The low levels of He₂H₃⁶⁺ as a centred trigonal pyramid

Nucleus 1 (charge 2) is at (0,0,0); nuclei 2–4 (charge 1) are at height z = 0, 2 from the z axis, at azimuths 0°, 120° and 240°; nucleus 5 (charge 2) is at (0,0,2.4). They are held fixed. An electron in ℝ³, at distances r₁, …, r₅ from them, has H = −½Δ − 2/r₁ − 1/r₂ − 1/r₃ − 1/r₄ − 2/r₅ in atomic units. Which levels lie below −2.205, and in what order?

Bounds are rounded outwards (lower ones down, upper ones up). Gaps come from the printed bounds.

The point group C₃v makes the sites within {2–4} equivalent. Its 3 symmetry sectors are named here by a function that belongs to each, about the centroid, (s) being the invariant one and φ the azimuth; (x,y) is 2-fold. The second level of (s) is called 2(s). One s orbital on each of the 5 sites spans 3×(s) and (x,y), and the 15 p orbitals span 4×(s), 5×(x,y) and (sin 3φ).

The table gives the distances Rᵢⱼ and, from their unrounded values, the potential of the other charges Zⱼ and ⟨H⟩ (rounded up) in each nucleus's own 1s orbital.
site | to 1 | to 2 | to 3 | to 4 | to 5 | Σ Zⱼ/Rᵢⱼ | 1s energy
1 | 0 | 2 | 2 | 2 | 2.4 | 2.33 | −4.33
2 | 2 | 0 | 3.46 | 3.46 | 3.12 | 2.22 | −2.65
5 | 2.4 | 3.12 | 3.12 | 3.12 | 0 | 1.79 | −3.79

By Birman–Schwinger, the levels below −(2.1)²/2 are as many as the eigenvalues above 2.1 of Σ ZᵢPᵢₙ/n, where Zᵢ is site i's charge and Pᵢₙ projects on its shell n of Sturmians (hydrogen orbitals with exponent 2.1) in the inner product of −½Δ + 2.205. Past shell N, replacing 1/n by 0 can only lower that count, and by 1/(N+1) only raise it. The larger count is finite once 7/(N+1) < 2.1, from N = 3 on. Interval arithmetic gives these numbers of levels in each sector, and of states in all:
N | (s) | (x,y) | others | states | time
2 | ≥1 | ≥0 | ≥0 | ≥1 | 7 ms
3 | 2–7 | 0–3 | 0 | 2–13 | 20 ms
4 | 2–4 | 1–2 | 0 | 4–8 | 30 ms
6 | 4 | 1 | 0 | 6 | 60 ms
So exactly 6 states, not counting spin, lie below −2.205.

Moving the exponent from 2.1 until a count changes encloses each level E.
level | N=4 (0.1 s) | N=8 (0.4 s) | N=12 (2.7 s) | functions | last gap/(−E)
1(s) | [−4.78, −3.75] | [−4.42, −4.28] | [−4.379, −4.334] | 664 | 1%
2(s) | [−4.55, −2.88] | [−3.90, −3.66] | [−3.830, −3.747] | 664 | 2%
3(s) | [−2.97, −1.81] | [−2.61, −2.48] | [−2.566, −2.526] | 664 | 2%
4(s) | [−2.64, −1.66] | [−2.412, −2.351] | [−2.395, −2.375] | 664 | 0.8%
1(x,y) | [−2.92, −2.31] | [−2.788, −2.764] | [−2.7814, −2.7743] | 1078 | 0.3%
Of 4 pairs of levels in different sectors, these columns order 1, 4 and 4. N = 12 proves 1(s) < 2(s) < 1(x,y) < 3(s) < 4(s).

The first excitation, to 2(s), costs between 0.504 and 0.632.

With all lengths times 2, N = 12 gives 1(s) in [−3.25, −3.06], 2(s) in [−3.04, −2.73], 1(x,y) in [−1.740, −1.721], 3(s) in [−1.806, −1.760] and 4(s) in [−1.665, −1.630]. So on the way 1(x,y) crosses 3(s).